Three qubits on a triangle with ZZ coupling, and two modes with bond and quadrature coupling

With Pauli matrices X, Y, Z and untruncated oscillators a and b, in units of a's quantum,
H = Z₁ + Z₂ + Z₃ − 0.25(Z₁Z₂ + Z₁Z₃ + Z₂Z₃) + a†a + 2b†b + 0.5(Z₁Z₂ − Z₂Z₃)(a + a†) + [0.4i(Y₁ − Y₂ + Y₃)b† + h.c.].
Bound the ground energy E from below, by sums of squares and by constraints on the ground state's moments.

Bounds are rounded outwards (lower ones down, upper ones up). Gaps and percentages come from the printed numbers, unless stated otherwise.

H is real and commutes with Z₁Z₂Z₃(−1)^(b†b) and the relabelling (3 → 1, 1 → 3, a → −a). A Ritz state with up to 6 quanta gives E ≤ −3.85775335, which is S ≈ 0.108 below the uncoupled level at −3.750. Dropping the squares A†A with A = 0.5(Z₁Z₂ − Z₂Z₃) + a and 2A†A with A = 0.2i(Y₁ − Y₂ + Y₃) + b leaves −0.74 + Z₁ + Z₂ + Z₃ + 0.16(Y₁Y₂ − Y₁Y₃ + Y₂Y₃) − 0.25(Z₁Z₂ − Z₁Z₃ + Z₂Z₃), so E ≥ −4.0093, a gap of 1.4 S.

Any other squares A†A may be dropped too, if what remains acts on the qubits alone. Letting A combine a, a†, b, b† and qubit operators of the same symmetry gives −3.8733, closing 90% of that gap. Further terms in A, the best pair first, with the runners-up in brackets:
Z₂a and Z₂a†: −3.8611, 98% closed (in their place, the pair with Z₁Z₂Z₃a would reach about −3.8614 and that with Z₁Z₃a −3.8615).

Pruned and rounded, such a certificate is H = R + Σ Qᵢⱼvᵢ†vⱼ, with Q positive semidefinite and given by its lower triangle:
v = (Z₁Z₂ − Z₂Z₃, a),
Q = [0.251; 0.5, 1].
v = (X₁ + X₃, i(Y₁ + Y₃), X₂, iY₂, b, b†),
Q = [0.175; −0.173, 0.195; −0.172, 0.167, 0.315; 0.167, −0.18, −0.312, 0.325; −0.101, 0.307, 0.124, −0.284, 1.935; 0.101, −0.093, −0.124, 0.116, 0, 0.065].
Expanding reproduces H's terms with oscillators, here up to adjoints and relabelling:
iY₁b: −0.307 − 0.093 = −0.4
iY₂b: 0.284 + 0.116 = 0.4
Z₁Z₂a: 0.5
a†a: 1
b†b: 1.935 + 0.065 = 2
X₁b: −0.101 + 0.101 = 0
X₂b: 0.124 − 0.124 = 0
What remains is R = −1.947 + 0.654(Z₁ + Z₃) + 0.376Z₂ + 0.344(X₁X₂ + X₂X₃) + 0.36(Y₁Y₂ + Y₂Y₃) − 0.25(Z₁Z₂ + Z₂Z₃) − 0.35X₁X₃ − 0.39Y₁Y₃ + 0.252Z₁Z₃, whose lowest eigenvalue gives E ≥ −3.881. This short version closes 85% of the first gap.

Allowing every A that is linear in the oscillators is the same as minimizing ⟨H⟩ over moments of degree 2 with all ⟨A†A⟩ ≥ 0, and gives −3.857801. An eigenstate also has ⟨[H, O]⟩ = 0, which that optimum violates. Of the most violated cases, these four gain most, with shares from unrounded bounds:
[H, Y₁Y₂a] = 0.5X₁X₂ + 0.5iY₁X₂Z₃ − 2i(X₁Y₂a + Y₁X₂a) − Y₁Y₂a + 0.5i(X₁Y₂Z₃a + Y₁X₂Z₃a) + i(Y₁X₂Z₃a² + Y₁X₂Z₃a†a) has the mean 0.0064. Imposed alone, it closes 28% of what is left.
[H, iX₁Y₂Z₃a] = −0.5X₁X₂ − 0.5iY₁X₂Z₃ − 0.5(X₁X₂a − Y₁Y₂a) + 2(X₁X₂Z₃a − Y₁Y₂Z₃a) − iX₁Y₂Z₃a − X₁X₂a² − X₁X₂a†a + 0.8i(X₁Y₂X₃ab − X₁Y₂X₃b†a − Z₁Y₂Z₃ab + Z₁Y₂Z₃b†a) has the mean −0.0064. Imposed alone, it closes 28% of what is left.
[H, X₁X₂Z₃a] = −0.5iX₁Y₂ + 0.5Y₁Y₂Z₃ − 0.5i(X₁Y₂a + Y₁X₂a) − X₁X₂Z₃a + 2i(X₁Y₂Z₃a + Y₁X₂Z₃a) − i(X₁Y₂a² + X₁Y₂a†a) + 0.8(X₁X₂X₃ab − X₁X₂X₃b†a + X₁Z₂Z₃ab − X₁Z₂Z₃b†a − Z₁X₂Z₃ab + Z₁X₂Z₃b†a) has the mean 0.0064. Imposed alone, it closes 28% of what is left.
[H, iY₁X₂a] = −0.5iX₁Y₂ + 0.5Y₁Y₂Z₃ + 2(X₁X₂a − Y₁Y₂a) − iY₁X₂a − 0.5(X₁X₂Z₃a − Y₁Y₂Z₃a) + 0.8i(Y₁Z₂ab − Y₁Z₂b†a) + Y₁Y₂Z₃a² + Y₁Y₂Z₃a†a has the mean 0.0064. Imposed alone, it closes 28% of what is left.
A ground state has ⟨O†[H, O]⟩ ≥ 0 as well, since O cannot lower its energy. The cases that limit the fourth moments are
O = a²: ⟨Z₁Z₂a†²a − Z₂Z₃a†²a + 2a†²a²⟩ ≤ 0.
O = ab: ⟨0.4i(Y₁a†b†a − Y₂a†b†a + Y₃a†b†a) + 0.5(Z₁Z₂a†b†b − Z₂Z₃a†b†b) + 3a†b†ab⟩ ≤ 0.
O = b²: ⟨0.8i(Y₁b†²b − Y₂b†²b + Y₃b†²b) + 4b†²b²⟩ ≤ 0.

In the table O runs over the products whose commutator fits the degree, and ⟨Oᵢ†[H, Oⱼ]⟩ is a positive matrix. A row keeps the bound from a subset of its constraints if that came out higher.
constraints | moments | lower bound | gap/S | time
degree 2: squares | 137 | −3.857801 | 4.4e-4 | 70 ms
and [H, O] | 137 | −3.857768 | 1.4e-4 | 70 ms
and O†[H, O] | 137 | −3.857767 | 1.3e-4 | 0.2 s
degree 4: squares alone | 595 | −3.857801 | 4.4e-4 | 1 s
and O†[H, O] for O = a², ab, b² | 595 | −3.8577552 | 1.7e-5 | 2 s
and [H, O] | 595 | −3.85775396 | 5.6e-6 | 2 s
and O†[H, O] | 595 | −3.85775396* | 5.6e-6 | 20 s
*Proved, but the solver was too inaccurate to tell whether these constraints give more.
Squares of degree 4 alone gain nothing, as their quartic terms cannot cancel. The solver's residuals are bounded with the ground state's ‖aᵏψ‖ ≤ 1 and ‖bᵏψ‖ ≤ 0.6ᵏ, which follow from taking those powers for O. Maximizing ⟨H⟩ under the last row's constraints gives E ≤ −3.857706 with no trial state.

With ⟨H⟩ held below the Ritz bound, the sixth row encloses these moments of the equal mixture of ground states:
moment | first row's optimum (uncertified) | proved
⟨Z₁⟩ | −0.982 | [−0.9819, −0.9818]
⟨Z₂⟩ | −0.984 | [−0.9835, −0.9834]
⟨Z₁Z₂⟩ | 0.967 | [0.9669, 0.9670]
⟨Z₁Z₃⟩ | 0.965 | [0.9653, 0.9654]
⟨iY₁b⟩ | 0.100 | [0.0997, 0.0998]
⟨iY₂b⟩ | −0.097 | [−0.0967, −0.0966]
⟨Z₁Z₂a⟩ | −0.003 | [−0.0030, −0.0029]
⟨a²⟩ | 0.003 | [0.0029, 0.0030]
⟨a†a⟩ | 0.001 | [0.0005, 0.0006]